Completing the square for a quadratic potential with a 1/r⁴ core in three dimensions

(a) A particle in three dimensions has H = −∇² + V with V = r² + 1/(2r⁴) (ħ²/2m = 1). E₀ is its lowest energy with angular momentum ℓ = 1. Bound E₀ from below by factorizing H, and from above by a trial state.
(b) As in (a), with ℓ = 3.

Bounds are rounded outwards (lower ones down, upper ones up). Gaps, and the percentages by which bounds miss, come from the rounded numbers as printed.

(a) Writing ψ = rYf(r), with Y a spherical harmonic, makes f a radial function in 5 dimensions, with ∇²f = f″ + 4f′/r and weight r⁴.

For real W(r), integrating ‖f′ + Wf‖² by parts gives H = A†A + U, with A = d/dr + W and U = V + div W − W², where div W = W′ + 4W/r (it is enough to treat f that vanish near r = 0). As A†A ≥ 0, E₀ ≥ inf U, and a number lies under U if the difference can be written with no negative term.

With W = ar, U = (1 − a²)r² + 5a + 1/(2r⁴), and inf U is largest near a = 0.970. For W = 15r/16,
  div W = 75/16 and W² = 225r²/256
  U = 31r²/256 + 75/16 + 1/(2r⁴)
  r⁴(U − 323/64) = 31r⁶/256 − 23r⁴/64 + 1/2 = (r² − 2)²(31r²/256 + 1/8) + r²/64 ≥ 0
so E₀ ≥ 323/64 > 5.046.

Upper bound. The mean energy of any trial state is at least E₀. Take f = φ = r^(4/5) e^(−3r²/5), so that f′/φ = 4/(5r) − 6r/5. Averaging over the normalized φ², ⟨rⁿ⁺²⟩/⟨rⁿ⟩ = (5n + 33)/12, so ⟨1/r⁴⟩ = 144/299, ⟨1/r²⟩ = 12/23 and ⟨r²⟩ = 11/4. Then
  kinetic = ⟨36r²/25 − 48/25 + 16/(25r²)⟩ = 99/25 − 48/25 + 192/575 = 273/115
  potential = ⟨r² + 1/(2r⁴)⟩ = 11/4 + 72/299 = 3577/1196
and E₀ ≤ 273/115 + 3577/1196 = 32081/5980 < 5.365.

So 5.046 ≤ E₀ ≤ 5.365, a gap of 8.3% of the height above the bottom of the well (3.84). Numerically (uncertified) E₀ ≈ 5.3420. On the same scale the lower bound misses it by 7.7%, and the upper by 0.60%. In the numerical state, ⟨A†A⟩ makes up 22% of E₀ − 323/64 and ⟨U − 323/64⟩ the other 78%.

(b) Writing ψ = r³Yf(r), with Y a spherical harmonic, makes f a radial function in 9 dimensions, with ∇²f = f″ + 8f′/r and weight r⁸.

For real W(r), integrating ‖f′ + Wf‖² by parts gives H = A†A + U, with A = d/dr + W and U = V + div W − W², where div W = W′ + 8W/r (it is enough to treat f that vanish near r = 0).

With W = ar, U = (1 − a²)r² + 9a + 1/(2r⁴), and inf U is largest near a = 0.995. For W = 99r/100,
  div W = 891/100 and W² = 9801r²/10000
  U = 199r²/10000 + 891/100 + 1/(2r⁴)
  r⁴(U − 541/60) = 199r⁶/10000 − 8r⁴/75 + 1/2 = (r² − 15/4)²(199r²/10000 + 3329/96000) + (253/32000)(r² − 5/4)² ≥ 0
so E₀ ≥ 541/60 > 9.01666.

Upper bound. Take f = φ = r^(1/12) e^(−r²/2), so that f′/φ = 1/(12r) − r. Averaging over the normalized φ², ⟨rⁿ⁺²⟩/⟨rⁿ⟩ = (6n + 55)/12, so ⟨1/r⁴⟩ = 144/1333, ⟨1/r²⟩ = 12/43 and ⟨r²⟩ = 55/12. Then
  kinetic = ⟨r² − 1/6 + 1/(144r²)⟩ = 55/12 − 1/6 + 1/516 = 190/43
  potential = ⟨r² + 1/(2r⁴)⟩ = 55/12 + 72/1333 = 74179/15996
and E₀ ≤ 190/43 + 74179/15996 < 9.05596.

So 9.01666 ≤ E₀ ≤ 9.05596, a gap of 0.52% of the height above the bottom of the well (7.56). Numerically (uncertified) E₀ ≈ 9.055635. On the same scale the lower bound misses it by 0.52%, and the upper by 0.0043%. In the numerical state, ⟨A†A⟩ makes up 2% of E₀ − 541/60 and ⟨U − 541/60⟩ the other 98%.